Five charged spinless bosons on a sphere around a monopole

Five charged spinless bosons move on a continuous sphere of radius R = 0.1 bohr, pierced evenly by one flux quantum (all Landau levels, no Zeeman term). In units of R and ħ²/mR², and with kinetic momenta π, H = Σ½πᵢ² + ΣV over ten pairs, with V = 0.1/r along the chord r. E is the lowest level with L = 5/2.

Bounds are rounded outwards (lower ones down, upper ones up). Gaps come from the printed numbers.

Shells l = 1/2, 3/2, 5/2, 7/2, … have energies 0.25, 1.75, 4.25, 7.75, … This symmetry first occurs in the configuration (1/2)⁵, and has 1, 1, 2, 1, 2, 4, 2, … multiplets at kinetic energies 1.25, 2.75, 4.25, 5.25, 5.75, 6.75, 7.25, … So r ≤ 2 gives E ≥ 1.25 + 10 × 0.05 = 1.75.

In Legendre polynomials 1/r = ΣPₖ and r = 4/3 − (4/5)P₁ − (4/21)P₂ − … By exchange symmetry and angular momentum J, that state and the first of some other symmetries have these numbers of pairs.
pair | J | ⟨1/r⟩ = ⟨P₀⟩ + ⟨P₁⟩ + … | ⟨r⟩ | L = 5/2 | L = 3/2 | L = 7/2 | L = 1/2
(1/2)², symmetric | 1 | 1 + 1/9 = 10/9 | 56/45 | 10 | 6 | 6 | 6
(1/2)(3/2), symmetric | 1 | 1 − 2/9 + 1/5 = 44/45 | 464/315 | 0 | 3 | 0 | 15/4
(1/2)(3/2), symmetric | 2 | 1 + 2/5 + 1/25 = 36/25 | 176/175 | 0 | 1 | 4 | 1/4
For L = 5/2, first order is 1.25 + 0.1 × (11.1111), so E ≤ 2.362. Bazley's V ≥ Π(ΠV⁻¹Π)⁻¹Π, with Π projecting on this configuration, puts 1/⟨r⟩ for ⟨1/r⟩, giving 1.25 + 0.1 × (8.0357) ≈ 2.054. The untouched levels start at 2.75, so E ≥ 2.053.

Projecting V + c on all products under a kinetic cut leaves the others above cut − 10c. For example 1/(V + 1.9) ≈ 0.501 − 0.0218P₁ − 0.0195P₂ − 0.0177P₃ − … Against Rayleigh–Ritz there, relative to the Coulomb shift 1.08:
cut | multiplets | c | lower | upper | gap | time
4.25 | 2 | 0.1 | 2.168 | 2.340 | 16% | 4 ms
5.75 | 5 | 0.3 | 2.238 | 2.334 | 8.9% | 10 ms
8.25 | 13 | 0.5 | 2.261 | 2.332 | 6.6% | 40 ms
10.25 | 29 | 0.7 | 2.276 | 2.331 | 5.1% | 60 ms
13.25 | 60 | 1 | 2.286 | 2.330 | 4.1% | 0.13 s
17.25 | 140 | 1.4 | 2.294 | 2.329 | 3.2% | 0.43 s
21.75 | 294 | 1.9 | 2.300 | 2.329 | 2.7% | 2.0 s
At the last cut c = 0 would give 2.254. Altogether 2.300 ≤ E ≤ 2.329. In the trial state's main configurations, the projected (and trial) state has weight 0.987 (0.985) in (1/2)⁵, 0.011 (0.013) in (1/2)⁴(3/2) and 0.001 (0.002) in (1/2)³(3/2)², and its pairs average P₁ ≈ 0.065 (0.062), P₂ ≈ −0.007 (−0.008) and P₃ ≈ −0.002 (−0.003).

The same method encloses those other symmetries' lowest levels.
symmetry | first in | first order | lowest level | against E
L = 3/2 | (1/2)⁴(3/2) | 2.75 + 0.1 × (6.6667 + 2.9333 + 1.4400) ≈ 3.854 | [3.792, 3.836] | 1.463 to 1.536 above
L = 7/2 | (1/2)⁴(3/2) | 2.75 + 0.1 × (6.6667 + 5.7600) ≈ 3.993 | [3.910, 3.956] | 1.581 to 1.656 above
L = 1/2 | (1/2)⁴(3/2) | 2.75 + 0.1 × (6.6667 + 3.6667 + 0.3600) ≈ 3.819 | [3.763, 3.806] | 1.434 to 1.506 above